Handy–Bessis bounds for a linear rotor in the potential 30 cos⁶θ, with M = 1

A linear rigid rotor at an angle θ to a field has H = J² + V, with V = 30 cos⁶θ, in units of its rotational constant. Its angular momentum about the field is M = 1, and J is not truncated. Bound the lowest level of this sector, E₀.

Bounds, including derived ones, are rounded outwards (lower ones down, upper ones up). Widths and widening factors come from the printed numbers.

Let z = cos θ, with a prime for d/dz. The lowest state has no node, so μₜ = ∫zᵗ Gψ dz, with G = (1 − z²)^(1/2), are the moments of a positive measure. For a test function Gh, (H − E)Gh = GR with
  R = (z² − 1)h″ + 4zh′ + (30z⁶ + 2 − E)h.
At E = E₀, ∫GRψ dz = 0. Taking h = zᵗ for even t gives
  30μₜ₊₆ + [(t + 1)(t + 2) − E]μₜ − t(t − 1)μₜ₋₂ = 0
With μ₀ = 1, in terms of E, μ₂ and μ₄,
  μ₆ = (−2 + E)/30
  μ₈ = (2 − 12μ₂ + Eμ₂)/30
  μ₁₀ = (12μ₂ − 30μ₄ + Eμ₄)/30
  μ₁₂ = (112 − 58E + E² + 900μ₄)/900
  μ₁₄ = (−292 + 58E + 1080μ₂ − 102Eμ₂ + E²μ₂)/900

Their Hankel matrix must be positive, also when weighted by 1 − z². For instance,
  μ₂μ₆ − μ₄² = (−2μ₂ + Eμ₂ − 30μ₄²)/30 ≥ 0
  μ₄μ₈ − μ₆² = (−4 + 4E − E² + 60μ₄ − 360μ₂μ₄ + 30Eμ₂μ₄)/900 ≥ 0
Where that fails, some h has R > 0, which the integral above forbids at E₀. At E = 1.6,
  h = 1
  h′ = 0
  h″ = 0
  R = 30z⁶ + 0.4
R is positive for −1 < z < 1, term by term. As h > 0 too, the local energy E + R/h exceeds E, and E₀ > 1.6 (Barta).
At E = 2.7,
  h = z⁶ − 30z⁴ − 30z² + 84
  h′ = 6z⁵ − 120z³ − 60z
  h″ = 30z⁴ − 360z² − 60
  R = 30z¹² − 900z¹⁰ − 900z⁸ + 2573.3z⁶ − 849z⁴ + 81z² + 1.2
R is positive for −1 < z < 1, with minimum 1.2 at z = 0. Also h > 0, so E₀ > 2.7.
At E = 4,
  h = z² − 1.1
  h′ = 2z
  h″ = 2
  R = 30z⁸ − 33z⁶ + 8z² + 0.2
R is positive for −1 < z < 1, with minimum 0.20 at z = 0. Here h < 0, so the local energy E + R/h is below E, and E₀ < 4.
At E = 3,
  h = z⁴ + z² − 2.15
  h′ = 4z³ + 2z
  h″ = 12z² + 2
  R = 30z¹⁰ + 30z⁸ − 64.5z⁶ + 27z⁴ − 3z² + 0.15
R is positive for −1 < z < 1, with minimum 0.051 at z ≈ ±0.273. Here h < 0, so the local energy E + R/h is below E, and E₀ < 3.
The table has the best bounds found as more moments are used, each with an exactly checked h. Diagonalization guides the search for E. The interval's width is relative to the first excitation energy in this sector, E₁ − E₀ ≈ 6.26.

moments up to | largest parity block | E₀ | width | seconds
z⁶ | 2 | [1.9, 32.1] | 4.8 | 0.05
z⁸ | 3 | [2.2, 3.7] | 0.24 | 0.04
z¹⁰ | 3 | [2.72, 2.97] | 0.040 | 0.04
z¹² | 4 | [2.77, 2.96] | 0.030 | 0.04
z¹⁴ | 4 | [2.8863, 2.8925] | 9.9×10⁻⁴ | 0.05
z¹⁶ | 5 | [2.8864, 2.8919] | 8.8×10⁻⁴ | 0.04
z²⁰ | 6 | [2.88840, 2.888497] | 1.5×10⁻⁵ | 0.05
z²⁴ | 7 | [2.88845969, 2.88846001] | 5.1×10⁻⁸ | 0.06

With moments up to z¹⁰: leaving out the matrix weighted by 1 − z² widens the interval to [2.2, 2.97], by a factor of 3.1.

Perturbation theory about the free rotor multiplies its lowest state by 1 + h₁ + h₂ + …, with
  h₁ = (−90z² − 75z⁴ − 70z⁶)/126
  h₂ = (46036800z² + 46472100z⁴ + 46076660z⁶ + 45782415z⁸ + 22062348z¹⁰ + 8828820z¹²)/95351256
Its partial sums, of the terms as rounded, compare with the best bounds on E₀ as follows.

order | energy term | sum | (sum − nearer bound)/(E₁ − E₀)
0 and 1 | 24/7 ≈ 3.4286 | 3.4286 | 0.086
2 | ≈ −0.9656 | 2.4630 | −0.068
3 | ≈ 0.7505 | 3.2135 | 0.052
4 | ≈ −0.5482 | 2.6653 | −0.036
5 | ≈ 0.3508 | 3.0161 | 0.020
6 | ≈ −0.1759 | 2.8402 | −0.0077

Let E* be the lowest level for M = 2. With test functions (1 − z²) h,
  R = (z² − 1)h″ + 6zh′ + (30z⁶ + 6 − E)h
  30μₜ₊₆ + [(t + 2)(t + 3) − E]μₜ − t(t − 1)μₜ₋₂ = 0
  μ₆ = (−6 + E)/30
  μ₈ = (2 − 20μ₂ + Eμ₂)/30
  μ₁₀ = (12μ₂ − 42μ₄ + Eμ₄)/30
At E = 6.4,
  h = −z⁴ − 0.6z² + 2.8
  h′ = −4z³ − 1.2z
  h″ = −12z² − 1.2
  R = −30z¹⁰ − 18z⁸ + 84z⁶ − 35.6z⁴ + 3.84z² + 0.08
R is positive for −1 < z < 1, with minimum 0.028 at z ≈ ±0.497. Also h > 0, so E* > 6.4.
At E = 6.6,
  h = z⁴ + 0.6z² − 2.3
  h′ = 4z³ + 1.2z
  h″ = 12z² + 1.2
  R = 30z¹⁰ + 18z⁸ − 69z⁶ + 35.4z⁴ − 3.96z² + 0.18
R is positive for −1 < z < 1, with minimum 0.053 at z ≈ ±0.264. Here h < 0, so the local energy E + R/h is below E, and E* < 6.6.
Moments up to z²⁴ put E* in [6.50310002, 6.50310032], and E* − E₀ in [3.61464001, 3.61464063].